Pairing of 26 active electrons in levels of a periodic 4×6 tight-binding lattice: quasi-spin bounds

Above one frozen level, the model keeps six levels at ε = 0, 1, 2, 3, 4, 5 (in model units), with room for Ω = 2, 2, 6, 2, 6, 2 time-reversed pairs. All 26 electrons are paired (seniority 0). With p_j pairs in level j, and S₊ = Σ S_j₊ creating a pair in any state,
H = 2 p₂ + 4 p₃ + 6 p₄ + 8 p₅ + 10 p₆ − G S₊S₋, G = 0.25.
Bound the lowest energy E in this sector.

Bounds are rounded outwards (lower ones down, upper ones up), and the terms that go into them to the safe side. Gaps come from the printed numbers, unless stated otherwise.

The levels are quasi-spins 1, 1, 3, 1, 3, 1, with S_j₊S_j₋ = p_j(Ω_j − p_j + 1). The Fermi sea p = (2, 2, 6, 2, 1, 0) gives E ≤ 48 − 0.25·(2·1 + 2·1 + 6·1 + 2·1 + 1·6) = 43.5. The total quasi-spin is ≤ 10, so its Casimir gives S₊S₋ ≤ 13·8 = 104 and E ≥ 48 − 0.25·104 = 22. The state φ that attains 104 fills each level to 13/20, and has energy (13/20)·108 − 26 ≤ 44.20.

Pair vibrations (RPA). Close the lowest four levels, with twelve pairs and energy 40. Let b = S_j₋/√Ω_j above and S_j₊/√Ω_j below. Then b†b is at most the number of excitations and [b, b†] ≤ 1, so Bogoliubov's sum of squares for true bosons, if stable, still bounds H from below. Give the bosons the coupling 0.089, and bound the other 0.161 of G by the Casimir. The modes solve
2/z + 2/(z − 2) + 6/(z − 4) + 2/(z − 6) + 6/(8 − z) + 2/(10 − z) = 1/0.089.
At z = 6.962 the left side is at most 0.2873 + 0.4031 + 2.0257 + 2.0791 + 5.7804 + 0.6584 < 1/0.089, so this chemical potential is stable, and the roots below that are ≤ 0.151, 2.157, 4.642 and 6.606. Their shifts from the closed levels give the zero-point energy, and the extra pair counts at the chemical potential, so E ≥ 40 + 6.962 − (0.151 − 0) − (2.157 − 2) − (4.642 − 4) − (6.606 − 6) − 0.161·104 ≥ 28.66.

Cauchy–Schwarz. Here the hole ordering S₊S₋ = S₋S₊ + 6 does better. With weights w = 0.053, 0.067, 0.25, 0.144, 0.342, 0.144 of sum 1, S₋S₊ ≤ Σ S_j₋S_j₊/w_j, so H ≥ Σ f_j(p_j) − 1.5 with convex f_j:
f₁ = −(0.25/0.053)(p + 1)(2 − p), increments 0, 9.43
f₂ = 2 p − (0.25/0.067)(p + 1)(2 − p), increments 2.00, 9.46
f₃ = 4 p − (0.25/0.25)(p + 1)(6 − p), increments 0, 2.00, 4.00, 6.00, 8.00, 10.00
f₄ = 6 p − (0.25/0.144)(p + 1)(2 − p), increments 6.00, 9.47
f₅ = 8 p − (0.25/0.342)(p + 1)(6 − p), increments 5.08, 6.54, 8.00, 9.46, 10.92, 12.39
f₆ = 10 p − (0.25/0.144)(p + 1)(2 − p), increments 10.00, 13.47
The 13 smallest increments end at 9.46 (next: 9.46) and give p = (2, 1, 5, 1, 4, 0), so E ≥ 0 − 5.463 + 14 + 2.527 + 24.69 − 3.473 − 1.5 ≥ 30.78.

Two-level pieces. Write H as a sum of five pieces, each with one step of the spectrum and a share of G, so that E is at least the sum of their minima. With q pairs above level k, a piece is tridiagonal in q, for two quasi-spins that Perron–Frobenius makes maximal.
k | piece | quasi-spins | q | lowest ≥
1 | 2 q − 0.0025 S₊S₋ | 1, 9 | 11 to 13 | 21.774
2 | 2 q − 0.0225 S₊S₋ | 2, 8 | 9 to 13 | 16.219
3 | 2 q − 0.0975 S₊S₋ | 5, 5 | 3 to 10 | 0.487
4 | 2 q − 0.105 S₊S₋ | 6, 4 | 1 to 8 | −2.806
5 | 2 q − 0.0225 S₊S₋ | 9, 1 | 0 to 2 | −1.798
Piece 1 has diagonal (21.775, 23.785, 25.805) and off-diagonal −0.0025·(√168, √156). Shifted by −21.774, its pivots are 0.00100, 0.961, 4.0 > 0.
Piece 2 has diagonal (16.29, 18.29, 20.38, 22.56, 24.83) and off-diagonal −0.0225·(√280, √396, √360, √208). Shifted by −16.219, its pivots are 0.0710, 0.0745, 1.47, 6.22, 8.6 > 0.
Piece 5 has diagonal (−1.755, 0.065, 1.975) and off-diagonal −0.0225·(√156, √168). Shifted by 1.798, its pivots are 0.0430, 0.0264, 0.55 > 0.
Summing all five, E ≥ 33.87.

Barta. No off-diagonal element of H is positive, so E is at least the least local energy Hψ/ψ of any ψ > 0. With the amplitude Π x_j^p_j on each placement of the 13 pairs, Hψ/ψ = Σ 2ε_j p_j − G[13 + (Σ p_j/x_j)(Σ (Ω_j − p_j) x_j)]. For x = 1, 0.823, 0.644, 0.499, 0.285, 0.223, the five lowest of the 322 fillings p and the highest are
(2, 2, 1, 0, 6, 2): 76 − 0.25·(13 + 36.005·4.218) ≥ 34.78
(2, 0, 3, 0, 6, 2): 80 − 0.25·(13 + 36.68·4.576) ≥ 34.78
(0, 0, 5, 0, 6, 2): 88 − 0.25·(13 + 37.786·5.288) ≥ 34.79
(2, 2, 6, 0, 3, 0): 52 − 0.25·(13 + 24.274·2.299) ≥ 34.79
(0, 0, 3, 2, 6, 2): 92 − 0.25·(13 + 38.6877·5.578) ≥ 34.80
(0, 2, 6, 2, 1, 2): 68 − 0.25·(13 + 28.233·3.425) ≥ 40.57
So E ≥ 34.78.

The projected BCS state (S₁₊ + 0.78 S₂₊ + 0.57 S₃₊ + 0.38 S₄₊ + 0.23 S₅₊ + 0.15 S₆₊)¹³|0⟩/13! has a squared norm of about 7.00×10⁻⁵, the t¹³ coefficient of (1 + t)² (1 + 0.6084 t)² (1 + 0.3249 t)⁶ (1 + 0.1444 t)² (1 + 0.0529 t)⁶ (1 + 0.0225 t)². It has ⟨p⟩ ≈ 1.88, 1.81, 5.00, 1.36, 2.51, 0.448 and, from unrounded values, Σ 2ε_j⟨p_j⟩ ≤ 56.2845 and ⟨S₊S₋⟩ ≥ 78.603, so E ≤ 56.2845 − 0.25·78.603 ≤ 36.634. Barta's least and greatest local energies Hψ/ψ for a converged ψ > 0 (322 components, 20 ms) give 36.616 ≤ E ≤ 36.617, with ⟨p⟩ ≈ 1.88, 1.81, 5.00, 1.36, 2.51, 0.438. That upper bound is a gain of 6.883 on the sea, of which this projected state misses 0.25%.

The column G = 0.25 gives the gap from each lower bound above to 36.617, as a share of that gain. The other two use their own gains, and retuned, unrounded bounds.
method | G = 0.0625 | G = 0.25 | G = 1 | time
Casimir | 2455% | 212% | 31% | <1 ms
bosons | 36% | 116% | 20% | 0.2 s
Cauchy–Schwarz | 329% | 85% | 44% | 0.1 s
two-level pieces | 223% | 40% | 2.3% | 0.1 s
Barta | 218% | 27% | 1.1% | 30 ms